A renormalized lower bound for a spin-½ chain with XYY, YYX, XZ, ZX and Z terms

Each site n ∈ ℤ has a spin ½, with Pauli matrices Xₙ, Yₙ, Zₙ, and

H = Σₙ [XₙYₙ₊₁Yₙ₊₂ + YₙYₙ₊₁Xₙ₊₂ − 0.5 (XₙZₙ₊₁ + ZₙXₙ₊₁) + 0.5 Zₙ].

Bound the ground-state energy per site, e, by consistent marginals that a matrix-product tensor compresses.

Bounds are rounded outwards (lower ones down, upper ones up). Gaps come from the printed numbers.

Take the matrix-product state with A(↑) = [[−4, 5], [−5, −3]] and A(↓) = [[9, 2], [−2, −3]]. On the entries 11, 12, 22 of a symmetric M, its transfer map M → ΣAMAᵀ is [[97, −4, 29], [2, −44, −21], [29, 42, 18]], with leading eigenvalue 106.23. Contracting with the left and right fixed points [[0.761, 0.023], [0.023, 0.239]] and [[0.761, −0.023], [−0.023, 0.239]] (shown rounded) gives ⟨XₙYₙ₊₁Yₙ₊₂⟩ = −0.4083, ⟨YₙYₙ₊₁Xₙ₊₂⟩ = −0.4083, ⟨XₙZₙ₊₁⟩ = 0.5862, ⟨ZₙXₙ₊₁⟩ = 0.5862 and ⟨Zₙ⟩ = −0.4080, so e ≤ −1.6068. Bond dimension χ = 48 gives e ≤ −1.63241. The best product state found has −1.02117, which puts the correlation energy at about 0.61124. Gaps to −1.63241, in brackets below, are fractions of that.

Minimizing the energy over density matrices of a window whose left and right marginals agree gives e ≥ −2.272 on 3 sites (105%), −1.722 on 4 (15%), −1.649 on 5 (2.7%), −1.649 on 6 (2.7%) and −1.6335 on 7 (0.18%), the last in 2 s.

Beyond six sites, keep only ω = (1⊗W⊗1)ρ(1⊗W⊗1)ᵀ, of side 4χ², where W sends the inner spins to the product of their matrices: ↑↑ → [[−9, −35], [35, −16]], ↑↓ → [[−46, −23], [−39, −1]], ↓↑ → [[−46, 39], [23, −1]], ↓↓ → [[77, 12], [−12, 5]], and so on. If R and L multiply in one more spin's matrix on the right and on the left, the next length's ω′ ⪰ 0 has tr_right ω′ = (1⊗R)ω(1⊗R)ᵀ and tr_left ω′ = (L⊗1)ω(L⊗1)ᵀ. The true state meets all these conditions whatever the tensor, so each entry below is a lower bound on e. A column ends when it stalls, closes the gap or grows costly.

sites | side of ρ | the tensor above | a χ = 3 tensor with energy −1.6277 | a χ = 4 tensor with energy −1.63165
8 | 256 | −1.6347 (0.37%), 0.2 s | −1.6337 (0.21%), 0.9 s | −1.63325 (0.14%), 5 s
12 | 4096 | −1.6345 (0.34%), 0.3 s | −1.63331 (0.15%), 2 s | −1.63280 (0.064%), 13 s
16 | 65536 | −1.6345 (0.34%), 0.6 s | −1.63330 (0.15%), 4 s | −1.63279 (0.062%), 30 s
24 | 2²⁴ | not run | not run | −1.63279 (0.062%), 52 s

Compression leaves a gap of 0.00038 at best in this table, 2.9 times smaller than the 0.00109 of seven full sites. A random χ = 2 tensor gives −1.6412 (1.4%) on 12 sites. Altogether −1.63279 ≤ e ≤ −1.63241. The lower bound comes from the table's entry for 24 sites and χ = 4, and the upper from the state with χ = 48, by separate certificates that are not printed.

uncertified mean | optimum on 24 sites, χ = 4 | a trial state of large χ
XₙYₙ₊₁Yₙ₊₂ | −0.4355 | −0.4348
YₙYₙ₊₁Xₙ₊₂ | −0.4355 | −0.4348
XₙZₙ₊₁ | 0.5659 | 0.5665
ZₙXₙ₊₁ | 0.5659 | 0.5665
Zₙ | −0.3917 | −0.3928